From DG towards DQG, one inequality at a time: triplet ClCB, (8e, 7o)

The model geometry, chosen for the triplet, is linear, with these bond lengths in Å: B–C 1.36; C–Cl 1.63. H is the Coulomb Hamiltonian of 8 electrons in the 7 natural orbitals of a ³B₂ CASSCF/cc-pVDZ solution, with 10 inner orbitals (8 a₁, 1 b₁, 1 b₂) kept full. This finite model is defined by its integrals in double precision, and its lower bounds say nothing about the continuum.

Orbitals (C2v labels; main atomic weights):
1 (b₁), 2 (b₂): Cl 3pπ
3 (b₁): π(B–C); C 2p 58%, B 2p 39%
4 (a₁): σ on B; B 2s 51%, B 2p 48%
5 (b₂): π(B–C); C 2p 51%, B 2p 40%
6 (b₁): π*(B–C); B 2p 60%, C 2p 37%
7 (b₂): π*(B–C); B 2p 58%, C 2p 37%

The determinant Φ with occupations |2221100⟩ and unpaired spins up lies at −521.8707 hartree. E is H's lowest triplet eigenvalue, in millihartree (mEh) from there, and −E will be called the correlation energy. Starting from the DG lower bound, how much does each short violated inequality of type Q buy?

Energy bounds are rounded outwards (lower ones down, upper ones up). The gaps and percentages that follow come from the printed numbers.

⟨H⟩ is linear in the one- and two-electron density matrices (the moments), so its minimum under conditions that every state obeys is a lower bound, here certified in interval arithmetic. The minimizing moments are called the optimum. With annihilators a, occupations n = a†a and their total N, ⟨B†B⟩ ≥ 0 for any linear combination B of monomials aa (D), a†a† (Q) or a†a (G). With S_z = S = 1, the sum rules are ⟨X(N↑ − 5)⟩ = ⟨X(N↓ − 3)⟩ = ⟨XS₊⟩ = 0 for X = 1 or a†a.

Full CI (147 ³B₂ functions) gives a state Ψ with the leading weights |2221100⟩ 0.943, |2201120⟩ 0.022, |2211011⟩ 0.018, |2211110⟩ 0.013, |2111111⟩ 0.00078, |2121002⟩ 0.00049 and occupations 1.999, 1.996, 1.923, 1.000, 0.982, 0.077, 0.022. Another triplet lies only about 1.8 mEh higher, so an optimum may resemble a mixture of states more than Ψ. Ψ proves E ≤ −43.64 and is numerically exact, so a lower bound's gap to that is its own slack. DG gives E ≥ −52.25, a gap of 20% of the correlation energy, and DQG gives E ≥ −46.86 (7.4%, in 1 s). Each step below finds a few monomials that expose a violation in the last optimum, imposes the condition on all their combinations (a small block of its matrix), and minimizes again. Progress is given as a share of the way from DG to DQG. Moments are uncertified, and those of the DG optimum include the occupations 1.972, 1.985, 1.507, 1.008, 1.402, 0.066, 0.060.

Step 1. The optimum violates Q on orbitals 1, 2 [Cl 3pπ] and 3, 5 [π(B–C)]. Take B₁ = a†₃↓a†₅↓ and B₂ = a†₁↓a†₂↓.
rounded mean of | Ψ | DG
B₁†B₁ = (1−n₃↓)(1−n₅↓) = 1 − n₃↓ − n₅↓ + n₃↓n₅↓ | 0.045 | 0.050
B₂†B₂ = (1−n₁↓)(1−n₂↓) = 1 − n₁↓ − n₂↓ + n₁↓n₂↓ | 0.000 | 0.003
B₁†B₂ = a₅↓a₃↓a†₁↓a†₂↓ = a†₁↓a†₂↓a₅↓a₃↓ | 0.000 | −0.025
In the last column the cross term's size exceeds the Cauchy–Schwarz limit √(0.050×0.003) = 0.012. For B = B₁ + 2B₂, ⟨B†B⟩ = 0.050 + 4×0.003 − 4×0.025 = −0.038, against 0.045 in Ψ. Then E ≥ −52.16, up by 0.09, and 1.7% of the way.

Step 2. The optimum violates Q on orbital 1 [Cl 3pπ]. For B = a†₁↑a†₁↓, B†B = (1−n₁↑)(1−n₁↓) = 1 − n₁↑ − n₁↓ + n₁↑n₁↓ has the rounded mean 0.000 in Ψ, but −0.004 in that optimum. Then E ≥ −52.00, up by 0.16, and 4.6% of the way.

Step 3. The optimum violates Q on orbitals 1, 2 [Cl 3pπ]. Take B₁ = a†₁↑a†₁↓ and B₂ = a†₂↑a†₂↓.
rounded mean of | Ψ | after step 2
B₁†B₁ = (1−n₁↑)(1−n₁↓) = 1 − n₁↑ − n₁↓ + n₁↑n₁↓ | 0.000 | 0.000
B₂†B₂ = (1−n₂↑)(1−n₂↓) = 1 − n₂↑ − n₂↓ + n₂↑n₂↓ | 0.001 | 0.000
B₁†B₂ = a₁↓a₁↑a†₂↑a†₂↓ = a†₂↑a†₂↓a₁↓a₁↑ | 0.000 | −0.004
In the last column B₁ has a mean square of about zero, which by Cauchy–Schwarz leaves no room for such a cross term. For B = B₁ + B₂, ⟨B†B⟩ = 0.000 + 0.000 − 2×0.004 = −0.008, against 0.001 in Ψ. Then E ≥ −51.85, up by 0.15, and 7.4% of the way.

Step 4. The optimum violates Q on orbitals 3 [π(B–C)] and 6 [π*(B–C)]. For B = a†₃↑a†₆↑, B†B = (1−n₃↑)(1−n₆↑) = 1 − n₃↑ − n₆↑ + n₃↑n₆↑ has the rounded mean 0.000 in Ψ, but −0.003 in that optimum. Then E ≥ −51.64, up by 0.21, and 11% of the way.

Step 5. The optimum violates Q on orbitals 5 [π(B–C)] and 7 [π*(B–C)]. For B = a†₅↑a†₇↑, B†B = (1−n₅↑)(1−n₇↑) = 1 − n₅↑ − n₇↑ + n₅↑n₇↑ has the mean 0.001 in Ψ, but −0.004 in that optimum. Then E ≥ −51.46, up by 0.18, and 15% of the way.

Step 6. The optimum violates Q on orbital 4 [σ on B]. For B = a†₄↑a†₄↓, B†B = (1−n₄↑)(1−n₄↓) = 1 − n₄↑ − n₄↓ + n₄↑n₄↓ has the rounded mean 0.000 in Ψ, but −0.003 in that optimum. Then E ≥ −51.21, up by 0.25, and 19% of the way.

Step 7. The optimum violates Q on orbitals 3, 5 [π(B–C)] and 6, 7 [π*(B–C)]. Take B₁ = a†₆↑a†₇↑ and B₂ = a†₃↑a†₅↑.
rounded mean of | Ψ | after step 6
B₁†B₁ = (1−n₆↑)(1−n₇↑) = 1 − n₆↑ − n₇↑ + n₆↑n₇↑ | 0.9448 | 0.9312
B₂†B₂ = (1−n₃↑)(1−n₅↑) = 1 − n₃↑ − n₅↑ + n₃↑n₅↑ | 0.0074 | 0.0041
B₁†B₂ = a₇↑a₆↑a†₃↑a†₅↑ = a†₃↑a†₅↑a₇↑a₆↑ | −0.0826 | −0.0824
In the last column the cross term's size exceeds the Cauchy–Schwarz limit √(0.9312×0.0041) = 0.0618. For B = B₁ + 8B₂, ⟨B†B⟩ = 0.9312 + 64×0.0041 − 16×0.0824 = −0.1248, against 0.0968 in Ψ. Then E ≥ −51.18, up by 0.03, and 20% of the way.

Step 8. The optimum violates Q on orbitals 2 [Cl 3pπ], 5 [π(B–C)] and 7 [π*(B–C)]. Take B₁ = a†₅↑a†₇↑ and B₂ = a†₂↑a†₇↑.
rounded mean of | Ψ | after step 7
B₁†B₁ = (1−n₅↑)(1−n₇↑) = 1 − n₅↑ − n₇↑ + n₅↑n₇↑ | 0.0010 | 0.0000
B₂†B₂ = (1−n₂↑)(1−n₇↑) = 1 − n₂↑ − n₇↑ + n₂↑n₇↑ | 0.0001 | −0.0007
B₁†B₂ = −(1 − n₇↑)a†₂↑a₅↑ | −0.0003 | 0.0025
The last column's −0.0007 for B₂ is already impossible, and the cross term makes it worse. For B = B₁ − B₂, ⟨B†B⟩ = 0.0000 − 0.0007 − 2×0.0025 = −0.0057, against 0.0017 in Ψ. Then E ≥ −50.96, up by 0.22, and 24% of the way.

Step 9. The optimum violates Q on orbitals 3, 5 [π(B–C)] and 6, 7 [π*(B–C)]. Take B₁ = a†₃↑a†₇↑ and B₂ = a†₅↑a†₆↑.
rounded mean of | Ψ | after step 8
B₁†B₁ = (1−n₃↑)(1−n₇↑) = 1 − n₃↑ − n₇↑ + n₃↑n₇↑ | 0.0240 | 0.0194
B₂†B₂ = (1−n₅↑)(1−n₆↑) = 1 − n₅↑ − n₆↑ + n₅↑n₆↑ | 0.0107 | 0.0158
B₁†B₂ = a₇↑a₃↑a†₅↑a†₆↑ = a†₅↑a†₆↑a₇↑a₃↑ | −0.0154 | −0.0205
In the last column the cross term's size exceeds the Cauchy–Schwarz limit √(0.0194×0.0158) = 0.0175. For B = B₁ + B₂, ⟨B†B⟩ = 0.0194 + 0.0158 − 2×0.0205 = −0.0058, against 0.0039 in Ψ. Then E ≥ −50.88, up by 0.08, and 25% of the way.

Step 10. The optimum violates Q on orbitals 3, 5 [π(B–C)] and 6, 7 [π*(B–C)]. Take B₁ = a†₅↑a†₇↑ and B₂ = a†₃↑a†₆↑.
rounded mean of | Ψ | after step 9
B₁†B₁ = (1−n₅↑)(1−n₇↑) = 1 − n₅↑ − n₇↑ + n₅↑n₇↑ | 0.0010 | 0.0000
B₂†B₂ = (1−n₃↑)(1−n₆↑) = 1 − n₃↑ − n₆↑ + n₃↑n₆↑ | 0.0005 | 0.0000
B₁†B₂ = a₇↑a₅↑a†₃↑a†₆↑ = a†₃↑a†₆↑a₇↑a₅↑ | −0.0007 | −0.0030
In the last column B₁ has a mean square of about zero, which by Cauchy–Schwarz leaves no room for such a cross term. For B = B₁ + B₂, ⟨B†B⟩ = 0.0000 + 0.0000 − 2×0.0030 = −0.0060, against 0.0001 in Ψ. Then E ≥ −50.74, up by 0.14, and 28% of the way.

Some later steps, taken in the same way:
step | type | the block's lowest eigenvalue | E ≥ | of the way | gap over −E
15 | Q | −0.0017 | −50.24 | 37% | 15%
20 | Q | −0.0015 | −49.89 | 44% | 14%
30 | Q | −0.00097 | −49.33 | 54% | 13%
40 | Q | −0.0013 | −49.05 | 59% | 12%

At step 10, withdrawing the block of step 1, 2, 3, 4, 5, 6, 7, 8, 9 or 10 would cost 0.17, under 0.01, 0.10, under 0.01, under 0.01, 0.28, 0.05, 0.31, 0.19 or 0.14 mEh. After step 40, the whole matrix still has an eigenvalue of −0.0038 in Q.